Closing an energy window from both sides: 7 electrons in 6 orbitals of the radical [CH]=COO

The radical C₂H₃O₂ (SMILES [CH]=COO, with its heavy atoms numbered from the left). Bond lengths in Å: C1–C2 1.29; C2–O3 1.38. We keep 7 electrons in 6 localized ROHF/6-31G* orbitals of the doublet, and freeze the other 24. Filled in the mean field: 1 = σ(C2–O3), 2 = p(O3), 3 = π(C1–C2). Half filled: 4 = sp(C1). Empty: 5 = π*(C1–C2), 6 = σ*(C2–O3).

H = Σ h_pq E_pq + ½ Σ (pq|rs)(E_pq E_rs − δ_qr E_ps), where E_pq = a_p†a_q + b_p†b_q, and a and b annihilate up and down electrons. Our bounds are for this finite model, defined by these rounded integrals, with h_pq = h_qp, (pq|rs) = (qp|rs) = (rs|pq) and all others zero. Repulsion integrals under 8 were replaced by their mean field. All energies are in millihartree.
h11 = −4151, h22 = −3343, h33 = −2528, h44 = −2215, h55 = −2325, h66 = −2772, h14 = −107, h16 = 227, h23 = −122, h25 = −120, h35 = 236, h46 = 222
(11|11) = 859, (11|22) = 661, (11|33) = 355, (11|44) = 270, (11|55) = 402, (11|66) = 705, (22|22) = 767, (22|33) = 271, (22|44) = 221, (22|55) = 315, (22|66) = 550, (33|33) = 473, (33|44) = 420, (33|55) = 470, (33|66) = 396, (44|44) = 580, (44|55) = 422, (44|66) = 308, (55|55) = 497, (55|66) = 442, (66|66) = 667
(12|12) = 68, (13|13) = 9, (14|14) = 14, (15|15) = 13, (16|16) = 170, (25|25) = 32, (26|26) = 26, (34|34) = 19, (35|35) = 134, (36|36) = 14, (45|45) = 21, (46|46) = 26, (56|56) = 25
(11|14) = 64, (11|16) = −94, (11|23) = 29, (11|25) = 50, (11|35) = −103, (11|46) = −75, (22|14) = 59, (22|16) = −157, (22|23) = 12, (22|25) = 103, (22|35) = −62, (22|46) = −66, (33|14) = −18, (33|16) = 64, (33|25) = −37, (33|46) = 13, (44|14) = −31, (44|16) = 28, (44|23) = −18, (44|25) = −34, (44|35) = 95, (44|46) = 61, (55|14) = −12, (55|16) = 63, (55|25) = −32, (55|35) = −14, (55|46) = 10, (66|14) = 35, (66|16) = −13, (66|23) = 24, (66|25) = 25, (66|35) = −109, (66|46) = −55
(12|13) = 12, (12|24) = 8, (12|26) = −31, (12|36) = 11, (12|56) = −22, (13|15) = −9, (13|36) = 10, (13|56) = −14, (14|16) = −35, (14|25) = 15, (14|35) = −11, (14|46) = −13, (15|26) = −9, (15|36) = −12, (15|56) = 14, (16|23) = 8, (16|25) = −53, (16|35) = −32, (16|46) = 20, (23|35) = −25, (25|46) = −15, (34|45) = 17, (35|46) = 37, (36|56) = −17

We want a narrow window on the energy E of the lowest doublet. Is the lower bound or the trial state more at fault? The variational 2-RDM (two-electron reduced density matrix) lower bound, or bootstrap, is a semidefinite program. Its unknowns are the one- and two-body moments (expectation values), and it minimizes ⟨H⟩ under conditions that the true state meets. The moments that it finds, the minimizer, need not be those of any state. They can be taken real, and averaged over spin rotations and the changes of orbitals' signs that leave H unchanged. For an open shell, averaging over rotations makes the program smaller but the bound weaker. We start with the sum rules ⟨N⟩ = 7, ⟨E_pq N⟩ = 7⟨E_pq⟩ and ⟨S²⟩ = ¾, and with ⟨O†O⟩ ≥ 0 for every O that removes two electrons (the P condition), adds two (Q) or moves one (G). At each step we try further conditions, going on to larger ones, up to a limit, if none gains much. We shortlist them by their results, and from that list keep the cheapest that gains at least half as much as the best. We then try some larger trial states, and take the smallest that would gain more than that condition did. As if full CI were out of reach, we allow at most 178 coefficients.

For orbital 1, say, α1 = a1†a1, β1 = b1†b1, α1′ = 1 − α1, n1 = E11, m1 = 2 − n1, q1 = n1 − 1, S1 is its spin, and z1, s1 and d1 project on zero, single and double occupation. A configuration lists the number of electrons in each orbital. The upper bound comes from a cheap configuration-interaction (CI) trial state, here CI in the configurations 222100, 220120, 022102, 112111 and 221011, at −13417.785. Its main configurations, with their weights rounded down, are 222100 96.3%, 220120 2.8%, 022102 0.44%, 112111 0.19%, 221011 0.10%. We start from the minimizer's likeliest configuration, and add others, now and later, in order of their gains in perturbation theory. Numbers are computed in floating point unless they are called proved. Proved bounds are rounded outwards. Unproved energies and gains can be off by 1 in their last digit, as we round them so that they add up. Working uses the printed numbers, an expectation value given without working uses the unrounded moments, and a 0 may be a small number rounded.

Step 1. P, Q and G give −13434.682, which leaves a gap of 16.897. We show a few of the moments, rounded, in units of 10⁻⁴. We mostly pick ones that differ a lot from the trial state's, or that a test below depends on.
moment | meaning | trial state | minimizer
m3 | holes in π(C1–C2) | 587 | 830
n5 | electrons in π*(C1–C2) | 606 | 834
m2n5 | holes in p(O3) times electrons in π*(C1–C2) | 19 | 151
m3n5 | holes in π(C1–C2) times electrons in π*(C1–C2) | 1164 | 1548
E53 | an electron from π(C1–C2) to π*(C1–C2) | 0 | −35
E43E54 | electrons from π(C1–C2) to sp(C1) and from sp(C1) to π*(C1–C2) | 0 | −1476
E53E64 | electrons from π(C1–C2) to π*(C1–C2) and from sp(C1) to σ*(C2–O3) | −451 | −1199
Against the trial state, the minimizer changes the terms of H that move no electrons by +22.14. Among the others, it saves most on moving an electron from π(C1–C2) to π*(C1–C2) (−7.29), then two electrons from π(C1–C2) and sp(C1) to π*(C1–C2) and σ*(C2–O3) (−5.53), then two electrons from σ(C2–O3) and π(C1–C2) to π*(C1–C2) and σ*(C2–O3) (−4.51).

Erdahl's T1 condition is ⟨O†O + OO†⟩ ≥ 0 for any sum O of products of three annihilators. The three-body terms cancel. T2 is like T1, but for products of a creator followed by two annihilators. The negative eigenvalues of the whole T1 matrix, over spin orbitals, add up to −1361 in those units, with most weight on products of the orbitals 345 (23%), 156 (11%), 136 (9%) and 146 (7%). Those of T2 add up to −5826, led by 5†45 (6%), 5†35 (6%), 3†34 (6%) and 4†35 (5%).

To find the numbered tests, we scan thousands of simple inequalities at the minimizer, and pick a few that it breaks, favouring short ones with a large estimated gain.

(1) X = α2′ + α3′ − α5 takes integer values, so X(X − 1) ≥ 0.
⟨½X(X − 1)⟩ = ⟨α5 + α2′α3′ − α2′α5 − α3′α5⟩ = 417 + 18 − 48 − 399 = −12, which is impossible. The trial state gives 0.3.

(2) This tests the amplitude for moving an electron from π(C1–C2) to π*(C1–C2) with the T1 operators u = a3b4a5, v = a3b3a4 and w = a4a5b5, writing (u,v) for ⟨u†v + vu†⟩.
(u,u) = ⟨α3β4α5 + α3′β4′α5′⟩ = ⟨α3′ − α3′β4 − α3′α5 + β4α5⟩ = 415 − 247 − 399 + 220 = −11, which is already impossible
(v,v) = ⟨α3β3α4 + α3′β3′α4′⟩ = ⟨α4 + α3′β3′ − α3′α4 − β3′α4⟩ = 5041 + 367 − 225 − 247 = 4936
(w,w) = ⟨α4α5β5 + α4′α5′β5′⟩ = ⟨1 − α4 − α5 − β5 + α4α5 + α4β5 + α5β5⟩ = 10000 − 5041 − 417 − 417 + 241 + 220 + 374 = 4960
(u,v) = ⟨a5†b4†b3a4⟩ = −508
(u,w) = ⟨−a4†b5†b4a3⟩ = 508
(v,w) = ⟨a5†b5†b3a3⟩ = −1778
For O = 16u + v − w, (O,O) = 256(−11) + 4936 + 4960 + 32(−508) − 32(508) − 2(−1778) = −21876, which is impossible. The trial state gives 14533. Mixing in 21876/36409 ≈ 60% of the trial state would repair it, so alone it can close at most that much of the gap.

Braces limit O to some orbitals. Three sets in braces give the orbitals for each of O's three factors. Doublet or quartet limits O to that spin. We can ask that a few orbitals have a positive reduced density matrix, with only the electron numbers and spins that the other orbitals can complete. Its higher moments are new unknowns, shared with any other condition on those orbitals.
A condition's cost is its number of Lagrange multipliers: one for an equation or inequality, and r(r + 1)/2 for each spin block with r rows, which makes 2034 for P, Q and G. Its least eigenvalue is that of its matrix at the current minimizer, in the moments' units, with a row for each distinct product of operators. Its gain is the rise in the bound when we add it and solve again. A density matrix has a row for each allowed state. Higher moments are chosen to make the least eigenvalue as large as possible, even where kept conditions share them.
To search for good orbitals for a type of condition, we estimate the gains of many choices, solve with up to three of the most promising, and list the best. Other candidates may just take the orbitals of a numbered test. In all we solve with 14 conditions, and list 8.
condition | cost | least eigenvalue | gain
(2) alone | 1 | – | 1.689
(1) alone | 1 | – | 0.064
T1 on {3,4,5} | 37 | −145 | 1.905
T2 on {4,6} | 39 | −15 | 0.062
quartet T1 on {1,3,4,5,6} | 55 | −19 | 0.473
density matrix of {2,3,5} | 104 | −0.78 | 0.120
T1 on {2,3,4,5} | 220 | −150 | 2.121
quartet T2 on {3,4,6}†{1,4,5,6}{3,4,5,6} | 465 | −41 | 1.066
We keep (2) alone, and the gap falls to 15.208.

We can also lower the upper bound. The trial state has 10 coefficients, one for each spin-adapted configuration, and we try some with more.
trial state | coefficients | fall in energy
the same CI with 221110 and 121111 added | 17 | 3.157
CI with a fixed number of electrons in each group of orbitals (2 in {1,6}, 3 in {2,4}, 2 in {3,5}) | 34 | −0.995
multireference CISD (up to two electrons moved from 222100 or 220120) | 130 | 7.843
multireference CISD (up to two electrons moved from 222100, 220120 or 022102) | 168 | 8.151
We move to the same CI with 221110 and 121111 added, at −13420.942, and the gap falls to 12.051.

Step 2.
moment | meaning | trial state | minimizer
d6 | σ*(C2–O3) doubly occupied | 43 | 79
m2 | holes in p(O3) | 18 | 116
n5 | electrons in π*(C1–C2) | 683 | 882
q4n5 | excess electrons in sp(C1) times electrons in π*(C1–C2) | −10 | 98
E53E64 | electrons from π(C1–C2) to π*(C1–C2) and from sp(C1) to σ*(C2–O3) | −443 | −1200

The negative eigenvalues of T1 add up to −1011, led by 156 (20%), 345 (10%), 344 (10%) and 146 (9%). Those of T2 add up to −4483, led by 6†56 (6%), 3†16 (5%), 6†36 (5%) and 4†16 (4%).

(3) An orbital that is empty or doubly occupied acts as a spin ½ (Anderson's pseudospin), which adding a pair flips. W = ¼[(n4 − 1)(n5 − 1) − (E45² + E54²)] is a product of the pseudospins of sp(C1) and π*(C1–C2). It is ¼ or −¾ if neither is singly occupied, and otherwise 0. So W ≤ ¼(1 − s4).
⟨¼(1 − s4) − W⟩ = ⟨¼ + ¼ q4 − ¼ s4 − ¼ q4n5 + ½ E54²⟩ = 2500 + ¼(28) − ¼(9948) − ¼(98) + ½(−22) = −15.5, which is impossible. The trial state gives 2.6. So alone it can close at most 15.5/18.1 ≈ 86% of the gap.

(4) W = 2 S4·S6 + S1·S6 vanishes unless σ*(C2–O3) has an unpaired electron. If only orbital 4 has one too, W ≥ −3/2, and if only 1 has, W ≥ −¾. If both have, W is ¾ in the quartet and −¾ ± ½√3 in the doublets. So, rounding down, W ≥ −(13/8) s6.
⟨(13/8) s6 + 2 S4·S6 + S1·S6⟩ = (13/8)(37) + 2(−53) + (−20) ≈ −66, which is impossible. The trial state gives 43. So alone it can close at most 66/109 ≈ 61% of the gap.

We solve with 12 conditions, and list 7.
condition | cost | least eigenvalue | gain
(3) alone | 1 | – | 0.017
(4) alone | 1 | – | 0.111
quartet T1 | 210 | −25 | 0.698
T1 on {2,3,4,5} | 220 | −37 | 0.432
quartet T2 on {1,3,5,6}†{1,4,6}{3,4,6} | 300 | −34 | 0.873
T1 on {4,6}{1,5,6}{2,3,4,5,6} | 846 | −47 | 1.764
T1 on {1,3,4,5,6} | 875 | −55 | 1.694
We keep T1 on {4,6}{1,5,6}{2,3,4,5,6}, and the gap falls to 10.287.

trial state | coefficients | fall in energy
the same CI with 022201, 211120, 020122, 202120, 212011, 112210, 122101 and 202102 added | 29 | 3.462
CI with at most one singly occupied orbital | 60 | −6.098
CISD (up to two electrons moved from 222100) | 87 | 3.902
multireference CISD (up to two electrons moved from 222100, 220120 or 221110) | 152 | 4.819
We move to the same CI with 022201, 211120, 020122, 202120, 212011, 112210, 122101 and 202102 added, at −13424.404, and the gap falls to 6.825.

Step 3.
moment | meaning | trial state | minimizer
m2 | holes in p(O3) | 38 | 123
m3 | holes in π(C1–C2) | 712 | 783
m2n5 | holes in p(O3) times electrons in π*(C1–C2) | 47 | 213
m3n5 | holes in π(C1–C2) times electrons in π*(C1–C2) | 1339 | 1423
E53E64 | electrons from π(C1–C2) to π*(C1–C2) and from sp(C1) to σ*(C2–O3) | −437 | −914
Against the trial state, the minimizer changes the terms of H that move no electrons by +11.47. Among the others, it saves most on moving two electrons from π(C1–C2) and sp(C1) to π*(C1–C2) and σ*(C2–O3) (−3.53), then an electron from π(C1–C2) to π*(C1–C2) (−2.40), then two electrons from σ(C2–O3) and p(O3) to π*(C1–C2) and σ*(C2–O3) (−2.30).

The negative eigenvalues of T1 add up to −488, led by 344 (14%), 256 (14%), 255 (13%) and 345 (12%). Those of T2 add up to −2819, led by 3†25 (9%), 3†26 (5%), 5†16 (4%) and 3†35 (3%).

(5) X = m2 + m3 − n5, or 4 less the electrons in p(O3), π(C1–C2) and π*(C1–C2), takes integer values, so X² ≥ X.
⟨X⟩ = ⟨m2 + m3 − n5⟩ = 123 + 783 − 831 = 75
⟨X²⟩ = ⟨m2 + m3 + n5 + 2 z2 + 2 z3 + 2 d5 + 2 m2m3 − 2 m2n5 − 2 m3n5⟩ = 123 + 783 + 831 + 2(14) + 2(317) + 2(325) + 2(138) − 2(213) − 2(1423) = 53
⟨½X(X − 1)⟩ = ½(53) − ½(75) = −11, which is impossible. The trial state gives 1.7.

(6) This tests the amplitude for moving a pair from π(C1–C2) to π*(C1–C2) with the T1 operators u = a2a5b5 and v = a2a3b3.
(u,u) = ⟨α2α5β5 + α2′α5′β5′⟩ = ⟨α2′ − α2′α5 − α2′β5 + α5β5⟩ = 61 − 59 − 47 + 325 = 280
(v,v) = ⟨α2α3β3 + α2′α3′β3′⟩ = ⟨1 − α2′ − α3′ − β3′ + α2′α3′ + α2′β3′ + α3′β3′⟩ = 10000 − 61 − 391 − 391 + 31 + 38 + 317 = 9543
(u,v) = ⟨a5†b5†b3a3⟩ = −1715
For O = 11u + 2v, (O,O) = 121(280) + 4(9543) + 44(−1715) = −3408, which is impossible. The trial state gives 666. So alone it can close at most 3408/4074 ≈ 84% of the gap.

We solve with 16 conditions, and list 9.
condition | cost | least eigenvalue | gain
(6) alone | 1 | – | 0.165
(5) alone | 1 | – | 0.048
(5) for every choice of orbitals | 20 | – | 0.048
T1 on {2,3,5} | 37 | −32 | 0.355
T1 on {2,3,4,5} | 220 | −33 | 0.657
quartet T2 on {2,3,5,6}†{1,4,6}{2,4,6} | 300 | −9.3 | 0.258
T2 on {3,4,5} | 423 | −21 | 0.126
density matrix of {3,4,5,6} | 846 | −1.5 | 1.887
T1 on {1,3,4,5,6} | 875 | −35 | 0.471
The last addition has raised the gain of T1 on {2,3,4,5} from 0.432 to 0.657. We keep the density matrix of {3,4,5,6}, and the gap falls to 4.938.

trial state | coefficients | fall in energy
the same CI with 212110 and 122002 added | 32 | 0.558
the same CI with 212110, 122002, 012112 and 102121 added | 36 | 0.776
multireference CISD (up to two electrons moved from 222100 or 220120) | 130 | 1.224
multireference CISD (up to two electrons moved from 222100, 220120 or 221110) | 152 | 1.357
The condition gained more, so the trial state stays.

Step 4.
moment | meaning | trial state | minimizer
m2 | holes in p(O3) | 38 | 94
s4 | sp(C1) singly occupied | 9983 | 9940
S2·S5 | spin correlation of p(O3) and π*(C1–C2) | −16 | −37
E53 | an electron from π(C1–C2) to π*(C1–C2) | −110 | −66
E61 | an electron from σ(C2–O3) to σ*(C2–O3) | 60 | 26

The negative eigenvalues of T1 add up to −172, led by 146 (11%), 345 (9%), 166 (7%) and 355 (7%). Those of T2 add up to −1155, led by 5†16 (6%), 1†15 (4%), 4†16 (3%) and 2†16 (3%).

T2′ extends T2 by letting each of its two squares add its own single annihilators, on any of the same orbitals, to O.
We solve with 14 conditions, and list 9. From a long list like this one we also drop some at random, but never the best of all.
condition | cost | least eigenvalue | gain
quartet T1 | 210 | −3.3 | 0.020
T1 on {2,3,4,5} | 220 | −9.3 | 0.110
quartet T2 on {1,2,3,5,6}†{1,2,6}{2,4,6} | 465 | −8.4 | 0.235
density matrix of {2,3,4,5} | 846 | −0.36 | 0.661
density matrices of {1,2,4,6} and {2,3,4,5} | 1692 | −0.36 | 1.025
all of T1 | 2695 | −15 | 0.826
quartet T2 | 4095 | −14 | 0.812
T2′ on {1,3,4,5,6}†{1,2,3,6}{1,2,3,5,6} | 10053 | −18 | 0.882
T2′ on {1,2,3,5,6} | 10455 | −23 | 0.729
We keep the density matrix of {2,3,4,5}, and the gap falls to 4.277.

trial state | coefficients | fall in energy
the same CI with 212110 and 122002 added | 32 | 0.558
the same CI with 212110, 122002, 012112 and 102121 added | 36 | 0.776
the same CI with 212110, 122002, 012112, 102121, 121210, 021112, 111121 and 222001 added | 46 | 1.226
multireference CISD (up to two electrons moved from 222100, 220120 or 221110) | 152 | 1.357
We move to the same CI with 212110, 122002, 012112 and 102121 added, at −13425.180, and the gap falls to 3.501.

We stop here, at our limit of four steps.

These four additions cost 2539. Leaving out each addition in turn would lose 0.000, 0.530, 1.179 and 0.661. So (2) could now be dropped. For comparison, with the last trial state, P, Q and G would leave 3.935 with all of T1 at a cost of 2695, or 1.158 with all of T2′ at a cost of 30201.

For the member of the multiplet with Sz = S, which S₊ annihilates, instead of the average over rotations, P, Q and G alone would cost 5772 and leave an energy gap of 3.915.

For the conditions that we kept, the Lagrange multipliers write H as a constant plus terms with nonnegative expectation values (a sum-of-squares certificate, too long to print). Rounding them and the trial state, checking in exact arithmetic and rounding the result outwards proves −13428.682 ≤ E ≤ −13425.180.
Evaluating the certificate in the trial state shows where the remaining gap is, rounded so as to add up: 0.031 in P, 0.577 in Q, 1.413 in G, 0.775 in T1 on {4,6}{1,5,6}{2,3,4,5,6}, 0.375 in the density matrix of {3,4,5,6} and 0.330 in the density matrix of {2,3,4,5}. The other condition has under 0.001. Full CI, which is affordable here, gives −13426.078, so 0.898 of the gap is the trial state's own error.